Ground state of a quantum tree with eight Dirichlet ends

The wires are AB, AD, BC, CE, CF, EG, EH, GJ, HI, HK, JL, KN, LM, AO, BO, GO, JO, KO, LO, NO, NO of length 1. On each, the Hamiltonian is −d²/dx². At an end marked O, ψ = 0. At the vertices A to N, ψ is continuous and its outgoing slopes add up to zero. Bound the lowest level λ₁.

Bounds are rounded outwards (lower ones down, upper ones up), and the tabulated energies are rounded up. Gaps come from the printed bounds.

The total length is 21, and cutting AD, CF, HI or LM would isolate a part from O, so rearrangement onto an interval with one free end gives λ₁ ≥ π²/1764 ≥ 0.00559.

The torsion function w solves −w″ = 1. Its vertex values, named after the vertices, obey Σ(own − neighbour's)/ℓ = Σℓ/2, summed over a vertex's wires, of lengths ℓ:

6A − 2B − 2D = 3
−2A + 6B − 2C = 3
−2B + 6C − 2E − 2F = 3
−2A + 2D = 1
−2C + 6E − 2G − 2H = 3
−2C + 2F = 1
−2E + 6G − 2J = 3
−2E + 6H − 2I − 2K = 3
−2H + 2I = 1
−2G + 6J − 2L = 3
−2H + 6K − 2N = 3
−2J + 6L − 2M = 3
−2L + 2M = 1
−2K + 6N = 3

So (A, B, C, D, E, F, G, H, I, J, K, L, M, N) = (819, 962, 1560, 988, 1482, 1729, 895, 1484, 1653, 696, 810, 686, 855, 439)/338.

wire | ℓ | w, with x from the first end | maximum | ∫w | ∫w²
AB | 1 | 63/26 + 12x/13 − x²/2 | 2.849 at x = 12/13 | 106/39 | 7.404
AD | 1 | 63/26 + x − x²/2 | 38/13 at D | 2.7564 | 7.620
BC | 1 | 37/13 + 59x/26 − x²/2 | 60/13 at C | 3.8141 | 14.810
CE | 1 | 60/13 + 7x/26 − x²/2 | 4.652 at x = 7/26 | 55/12 | 21.013
CF | 1 | 60/13 + x − x²/2 | 133/26 at F | 193/39 | 24.512
EG | 1 | 57/13 − 209x/169 − x²/2 | 57/13 at E | 3.5996 | 13.210
EH | 1 | 57/13 + 171x/338 − x²/2 | 4.513 at x = 171/338 | 4.4709 | 19.990
GJ | 1 | 895/338 − 15x/169 − x²/2 | 2.648 at G | 2.4369 | 5.969
HI | 1 | 742/169 + x − x²/2 | 4.891 at I | 4.7239 | 22.337
HK | 1 | 742/169 − 505x/338 − x²/2 | 4.391 at H | 3.4768 | 12.421
JL | 1 | 348/169 + 159x/338 − x²/2 | 2.170 at x = 159/338 | 2.1277 | 4.529
KN | 1 | 405/169 − 101x/169 − x²/2 | 2.396 at K | 1.9310 | 3.830
LM | 1 | 343/169 + x − x²/2 | 2.530 at M | 2.3629 | 5.606
AO | 1 | 63/26 − 25x/13 − x²/2 | 63/26 at A | 1.2949 | 2.167
BO | 1 | 37/13 − 61x/26 − x²/2 | 37/13 at B | 1.5064 | 2.946
GO | 1 | 895/338 − 363x/169 − x²/2 | 2.648 at G | 1.4073 | 2.566
JO | 1 | 348/169 − 527x/338 − x²/2 | 2.059 at J | 1.1129 | 1.593
KO | 1 | 405/169 − 641x/338 − x²/2 | 2.396 at K | 1.2816 | 2.122
LO | 1 | 343/169 − 517x/338 − x²/2 | 2.030 at L | 1.0981 | 1.551
NO | 1 | 439/338 − 135x/169 − x²/2 | 1.299 at N | 0.7327 | 0.679
NO | 1 | 439/338 − 135x/169 − x²/2 | 1.299 at N | 0.7327 | 0.679

For a positive function, the least value of −w″/w is a lower bound (Barta), so λ₁ ≥ 1/max w ≥ 0.1954. As a trial state, w gives λ₁ ≤ ∫w/∫w² ≈ 53.117/177.55, at most 0.2992.

Grounding one more vertex (ψ = 0 there) gives a lowest level of at most λ₂. The new torsion function peaks at 4.678 for A, 4.307 for B, 3.470 for C, 4.791 for D, 19/8 for E, 4.141 for F, 4.175 for G, 3.737 for H, 4.392 for I, 4.815 for J, 143/31 for K, 5.001 for L, 5.061 for M and 4.999 for N. With E grounded it has A = 15/8, B = 7/4, C = 15/8, D = 19/8, F = 19/8, G = 25/26, H = 22/13, I = 57/26, J = 18/13, K = 18/13, L = 22/13, M = 57/26, N = 25/26 and peaks at D and at F, so Barta gives λ₂ ≥ 0.421.

With more digits, the energy of w is 53.1169/177.553 ≈ 0.29916, and its variance is 21/177.553 − 0.29916² ≈ 0.02878. Temple's bound is 0.29916 − 0.02878/(0.421 − 0.29916), so λ₁ ≥ 0.0629, no better than Barta's 0.1954. Each further step solves −v″ = w and replaces w by v. The table gives its energy and variance, and Temple's bound both with λ₂ ≥ 0.421 and with λ₂ ≥ 0.576, which an exact count of levels proves.

step | upper | variance | lower, with 0.421 | with 0.576 | smaller gap/upper | time so far
1 | 0.2992 | 0.02878 | 0.0629 | 0.1952 | 35% | <1 ms
2 | 0.2792 | 0.00128 | 0.2701 | 0.2748 | 1.6% | 3 ms
3 | 0.276972 | 0.0001682 | 0.27580 | 0.27640 | 0.21% | 5 ms
4 | 0.2766365 | 2.66×10⁻⁵ | 0.276452 | 0.276547 | 0.032% | 8 ms